An exciton in one subband of a thick well in a magnetic field

The attraction v is the mean of 1/√(r² + z²) over a Gaussian separation z with standard deviation w = 0.25. In excitonic units the relative motion in the continuum plane has H = −½∇² + V, with V = −v + 0.0078125r² for equal masses and zero pseudomomentum in a field B = 0.25. Enclose E, the lowest level with angular momentum m = 3.

Bounds are rounded outwards (lower ones down, upper ones up), and coefficients so as to lower each tangent and raise the parabola. Gaps and percentages come from the printed numbers.

On radial functions, with measure r dr, H = −½(d²/dr² + (1/r)d/dr) + 4.5/r² + V. Near 0, v ≈ 3.192 ln(0.5298/r), and far out v ≈ 1/r − 0.03125/r³. Since V ≥ −1/r, the Coulomb level with no nodes, n = 7/2, gives E ≥ −1²/(2·3.5²) = −2/49. V is convex in 1/r, so it lies above its tangent at r = 4.7, 0.5171 − 2.619/r. Hence E ≥ 0.5171 − 2.619²/(2·3.5²) ≥ 0.2371. V is concave in r², so it lies below the parabola −0.2879 + 0.01136r² that touches at r = 5.2. Its frequency is ω = √0.02272, so E ≤ −0.2879 + 4ω ≤ 0.3151.

The positive function ψ = r³ (r + 120)^(1560) exp(−13.26r) has
  Hψ/ψ = V − 87.9138 + 0.91/r + 20731.1/(r + 120) − 1216020/(r + 120)².
Interval arithmetic shows that this exceeds 0.286 everywhere, so by Barta's theorem E does too.
Some values, each from the unrounded v:
r | r·v | V | tangent | parabola | Hψ/ψ
0.1 | 0.554 | −5.54 | −25.7 | −0.288 | 3.95
0.5 | 0.913 | −1.82 | −4.72 | −0.285 | 0.378
1 | 0.972 | −0.964 | −2.10 | −0.277 | 0.307
2 | 0.992 | −0.465 | −0.792 | −0.242 | 0.303
4 | 0.998 | −0.125 | −0.138 | −0.106 | 0.290
5 | 0.999 | −0.00444 | −0.00670 | −0.00390 | 0.287
7 | 0.999 | 0.240 | 0.143 | 0.269 | 0.300
10 | 1.00 | 0.681 | 0.255 | 0.848 | 0.375
20 | 1.00 | 3.08 | 0.386 | 4.26 | 1.24

Temple's E ≥ ⟨H⟩ − variance/(ρ − ⟨H⟩) needs a floor ρ under all but one level of m = 3. The tangent at r = 5.5, with n = 9/2, gives 0.7086 − 3.597²/(2·4.5²) ≥ 0.3891. Counting nodes in a staircase below V gives ρ = 0.547. The trial φ = r³ (1 + 0.96r)exp(−0.96r) has Hφ = r³ (3.6864 − 0.442368r)exp(−0.96r) + Vφ, so ⟨H⟩ ≈ 0.3072 − 0.2230 + 0.2176 = 0.3018, the first term being kinetic, with variance 0.00540. Subtracting 0.00540/0.245 gives E ≥ 0.279.

Lehmann's and Ritz's bounds from r³ (1 + αr)exp(−αr), with a geometric sequence of α chosen afresh in each row. The moments (uncertified) are Ritz's, and the variance is that of the mixture with the highest Temple bound. Gaps are relative to the last ⟨v⟩.
functions | first α | ratio | ⟨r⟩ | ⟨v⟩ | variance | lower | upper | gap/⟨v⟩ | seconds, given the α
1 | 0.96 | – | 5.02 | 0.223 | 0.0054 | 0.279 | 0.302 | 0.10 | 0.007
2 | 1 | 1.5 | 5.06 | 0.218 | 0.0029 | 0.285 | 0.298 | 0.059 | 0.008
3 | 1.2 | 1.2 | 4.93 | 0.221 | 7.8e-4 | 0.2905 | 0.2933 | 0.013 | 0.01
5 | 1 | 1.2 | 4.90 | 0.221 | 1.9e-4 | 0.29195 | 0.29238 | 0.0019 | 0.01
8 | 0.5 | 1.2 | 4.90 | 0.221 | 1.9e-5 | 0.292250 | 0.292313 | 2.9e-4 | 0.02
12 | 0.7 | 1.2 | 4.90 | 0.221 | 1.1e-6 | 0.2923018 | 0.2923053 | 1.6e-5 | 0.02
17 | 0.4 | 1.2 | 4.90 | 0.221 | 8.1e-8 | 0.29230455 | 0.29230486 | 1.4e-6 | 0.02

So 0.29230455 ≤ E ≤ 0.29230486. Half of the variance comes from r < 7.4 with one function, and from r < 10 with 17. Relative to ⟨v⟩, the earlier lower bounds fall short of the best upper one by 151% (Coulomb), 25% (tangent) and 2.9% (Barta).

Varying w:
w | tangent | parabola | lower | upper
0.0875 | 0.2369 | 0.3149 | 0.29190 | 0.29191
0.175 | 0.237 | 0.3151 | 0.29206 | 0.29208
0.25 | 0.2371 | 0.3151 | 0.29230 | 0.29231
0.35 | 0.2373 | 0.3154 | 0.29272 | 0.29274
0.7 | 0.2391 | 0.3165 | 0.29511 | 0.29512